Certifying the spin gap of a C₉H₉ radical with one square in the Pariser–Parr–Pople model

The molecule is C₉H₉, with the SMILES [CH2]C(=C)C=CC1=CC=C1. Its nine carbons, numbered in that order, have one π orbital each, and the nine bonds are 1–2–3, 4–5–6–7–8–9, 2–4 and 6–9. The Hamiltonian is H = −t Σ hᵢⱼ + U Σ nᵢ↑nᵢ↓ + Σ Vᵢⱼ(nᵢ − 1)(nⱼ − 1), where hᵢⱼ = Σσ (c†ᵢσ cⱼσ + h.c.) hops along a bond. Here t = 2.4 eV and U = 11.13 eV. The geometry is idealized as flat, with bonds of 1.4 Å, regular rings, radial bonds from the rings and 120° angles in the chains; 1–2–4–5, 2–4–5–6 and 4–5–6–9 are trans. The last sum has each pair of atoms once. At r Å apart, Vᵢⱼ is the Mataga–Nishimoto form U/(1 + Ur/14.4) rounded to 0.01 eV, which at the shortest distances gives 5.35 eV at 1.40 Å, 4.40 eV at 1.98 Å and 3.87 eV at 2.425 Å.

For nine π electrons in this finite lattice model, E(S) is the lowest energy with total spin S. Which spin lies lowest, and by how much?

Bounds are rounded outwards (lower ones down, upper ones up). Gaps and percentages come from the rounded numbers.

The Hückel levels are ±5.291, ±4.329, ±2.258 and 0 (three times) eV, so nine free electrons leave an open shell, with three in the three orbitals at 0 eV. That level is spanned by |1⟩ − |3⟩, |1⟩ − |4⟩ + |6⟩ − |8⟩ and |7⟩ − |9⟩. Atoms 1, 3, 4, 6 and 8 form one sublattice, against four in the other, so Ovchinnikov's rule suggests S = 1/2. The table has the first four of the five possible spins.

S | multiplets | free electrons | E(S) ≤ (numerical eigenvector)
1/2 | 8,820 | −23.76 | −14.773
3/2 | 5,760 | −23.76 | −14.429
5/2 | 1,215 | −19.24 | −11.715
7/2 | 80 | −10.58 | −6.380

The trial states suggest Δ = E(3/2) − E(1/2) ≈ 0.344 eV, but a positive lower bound on Δ needs a lower bound on E(3/2) above −14.773 eV. We minimize ⟨H⟩ over moments for which ⟨A†B⟩ is a positive semidefinite matrix, and verify the dual solution in interval arithmetic. The sector enters as ⟨A†Z⟩ = 0 for Z = Σnᵢ − 9 and the total Sᶻ − S and S⁺, which annihilate a multiplet's top state. Moments are averaged over particle–hole conjugation. Rung 0 draws A and B from 1, cᵢσ, nᵢ, nᵢ↑nᵢ↓, cᵢ↑cᵢ↓ and the spins Sᵢ, and each later rung adds a family, all together with adjoints, spin-rotated images and i ↔ j.

rung | added | moments | seconds | E(1/2) ≥ | E(3/2) ≥ | Δ ≥ | Δ ≤
0 | – | 306 and 306 | 0.3 | −23.758 | −23.758 | −8.985 | 9.329
1 | nᵢ↓cᵢ↑ on the 9 atoms | 414 and 414 | 0.4 | −17.589 | −16.567 | −1.794 | 3.160
2 | c†c and cc on all 36 pairs (the D, Q and G conditions) | 2808 and 2808 | 51 | −15.122 | −14.630 | 0.143 | 0.693
3 | Sᶻᵢcⱼ↑ + S⁻ᵢcⱼ↓ on the 9 bonds | 3067 and 3067 | 57 | −15.041 | −14.612 | 0.161 | 0.612
4 | nᵢcⱼ↑ on the 9 bonds | 3546 and 3546 | 76 | −14.994 | −14.586 | 0.187 | 0.565
5 | c†ⱼ↓cᵢ↑cᵢ↓ on the 9 bonds | 4223 and 4223 | 99 | −14.969 | −14.562 | 0.211 | 0.540

Rung 2 is the first to prove Δ > 0, and the last bracket is 96% as wide as the expected gap. For the other spins, rung 1 without the condition on S⁺ gives E(S) ≥ −13.434 eV for all S ≥ 5/2. So the ground state is a doublet, as the sublattice count suggested, and these bounds put every other spin at least 0.211 eV higher. The differences of each rung's two lower bounds, 1.022, 0.492, 0.429, 0.408 and 0.407 eV from rung 1 on, are only estimates. At rung 1, a rotation-invariant mixture with only ⟨S²⟩ ≥ 15/4 has 225 moments and gives E(3/2) ≥ −17.696 eV, a loss of 1.129 eV. Keeping Sᶻ = 3/2 but dropping the condition on S⁺ gives −16.567 eV, with no loss at these digits.

Some uncertified moments at rung 5, beside the trial states', are:

moment | S = 1/2, optimum | S = 1/2, trial | S = 3/2, optimum | S = 3/2, trial
⟨Sᶻ₁⟩ | 0.284 | 0.288 | 0.342 | 0.343
⟨Sᶻ₂⟩ | −0.080 | −0.083 | −0.103 | −0.112
⟨Sᶻ₃⟩ | 0.281 | 0.286 | 0.340 | 0.342
⟨Sᶻ₄⟩ | 0.079 | 0.079 | 0.207 | 0.220
⟨Sᶻ₅⟩ | −0.047 | −0.050 | −0.068 | −0.081
⟨Sᶻ₆⟩ | 0.055 | 0.061 | 0.152 | 0.163
⟨Sᶻ₇⟩ | −0.064 | −0.071 | 0.256 | 0.259
⟨Sᶻ₈⟩ | 0.057 | 0.059 | 0.117 | 0.108
⟨h₁₂⟩ | 1.108 | 1.125 | 1.086 | 1.103
⟨h₂₃⟩ | 1.112 | 1.132 | 1.091 | 1.108
⟨h₂₄⟩ | 0.819 | 0.770 | 0.860 | 0.832
⟨h₄₅⟩ | 1.280 | 1.318 | 1.170 | 1.175
⟨h₅₆⟩ | 1.011 | 0.976 | 1.115 | 1.122
⟨h₆₇⟩ | 0.796 | 0.793 | 0.744 | 0.728
⟨h₆₉⟩ | 0.790 | 0.787 | 0.744 | 0.727
⟨h₇₈⟩ | 0.969 | 0.973 | 1.019 | 1.043
electrons per orbital at −4.329 | 1.906 | 1.905 | 1.904 | 1.905
electrons per orbital at −2.258 | 1.800 | 1.797 | 1.794 | 1.806
electrons per orbital at 0.000 | 1.000 | 1.000 | 1.000 | 1.000
electrons per orbital at 2.258 | 0.200 | 0.203 | 0.206 | 0.194
electrons per orbital at 4.329 | 0.094 | 0.095 | 0.096 | 0.094

For the plain Hubbard model on the same graph, in units of t, the first rungs give these lower bounds on Δ.

model | E(1/2) ≤ | E(3/2) ≤ | difference | rung 1 | rung 2
Hubbard, U = 1t | −8.163 | −8.137 | 0.026 | −0.056 | 0.014
Hubbard, U = 2t | −6.753 | −6.666 | 0.087 | −0.181 | 0.035
Hubbard, U = 4t | −4.783 | −4.582 | 0.201 | −0.364 | 0.024